Saturation field of competing exchange on the deltoidal trihexagonal lattice with the diagonals of its squares, J = (1, −3, 1, 1)

Spins 1/2 sit on the infinite deltoidal trihexagonal lattice with the diagonals of its squares. Its 2D cell has six sites (A, B1 to B3, C1, C2), and B1(−1,1) is B1 shifted by (−1,1) cells. Each cell's 24 bonds form four symmetry classes:
class 1, J₁ = 1: A–B1, A–B1(−1,1), A–B2, A–B2(−1,0), A–B3, A–B3(0,1) (making a connected net)
class 2, J₂ = −3: B1–C1, B1–C2, B2–C1, B2–C2(0,1), B3–C1(−1,0), B3–C2 (making a connected net)
class 3, J₃ = 1: B1–B2, B1–B2(0,−1), B1–B3, B1–B3(1,0), B2–B3(1,0), B2–B3(0,1) (diagonals, making a connected net)
class 4, J₄ = 1: A–C1, A–C1(−1,0), A–C1(−1,1), A–C2, A–C2(0,1), A–C2(−1,1) (diagonals, making a connected net)
H = Σ J Sᵢ·Sⱼ − h Σ Sᶻᵢ counts each bond once, with ħ = 1. Bound h*, the least h at which the fully polarized state is a ground state.

Bounds are rounded outwards (lower ones down, upper ones up), and a tiny safety margin can shift even round values. Gaps come from the printed bounds.

Let p₁, p₂, p₃, p₄ average the singlet projector Π = 1/4 − S·S by class, and n average ν = 1/2 − Sᶻ. A cell's energy exceeds the polarized state's by −6p₁ + 18p₂ − 6p₃ − 6p₄ + 6hn. Since 0 ≤ Πᵢⱼ ≤ νᵢ + νⱼ, and the antiferromagnetic couplings sum to 12 at A, 6 at B1 and 3 at C1, h* ≤ 12.

Give a magnon, or one flipped spin, the amplitudes u = 5, −1, −1, −1, −1, −1 on A, B1, B2, B3, C1, C2 in every cell. A bond's Π is then (Δu)²/2, and by class Σ(Δu)² is 6 × 6² = 216, 0, 0 and 6 × 6² = 216. So h* ≥ (216 + 216)/(2 × 30) = 36/5 = 7.2.

This optimized state lies below the polarized one for h under its entry, by interval arithmetic.
state | h* ≥
one magnon, with Bloch phases (0°, 0°) per cell | 7.226
A search for compact bound states of two, three or four magnons found none that beats one magnon.

Spread the coefficients of −6p₁ + 18p₂ − 6p₃ − 6p₄ + 6hn over a cluster to make an operator W, perhaps with added terms whose weights cancel over equivalent places. If W ≥ 0, then summing its symmetry copies shows that no state lies below the polarized one, so h* ≤ h. Here is one of 12 clusters tried with tuned weights, the best trade-off of bound and simplicity in its size range:
I, a class-4 bond with three of its 14 neighbours: A, C1, B3(1,0), B2(−1,0), B1(−1,1)
The table has the best h at which a search by Newton's method certified each, to 0.001, with the number of free weights in brackets.
cluster | sites | equal weights | tuned weights | added pair terms | added three-site terms | gap relative to 7.226 | seconds
I | 5 | 7.501 | 7.227 (1) | none free | none free | 0.014% | 0.3

At h = 7.23, number the sites of I from 1 to 5 and share out these weights evenly:
Π, class 1, total −6: −6 over 1–4, 1–5
Π, class 2, total 18: 18 over 2–3
Π, class 3, total −6: −6 over 4–5
Π, class 4, total −6: −6 over 1–2
ν, A sites, total 7.23: 7.23 over 1
ν, B sites, total 21.69: 2.2 over 3; 19.49 over 4, 5
ν, C sites, total 14.46: 14.46 over 2
With 1 to 5 flipped spins, W's lowest levels are 0.0033, 5.3, 12, 26, 43. Interval Cholesky factorization proves W ≥ 0.0033 outside the polarized state, where it vanishes, so h* ≤ 7.23. The table's 7.227 comes from a separate certificate at that h, with the weights tuned to seven decimals.

The best upper bound is the table's entry for I with tuned weights, whose certificate isn't printed. So 7.226 ≤ h* ≤ 7.227. The two sides are only 0.001 apart.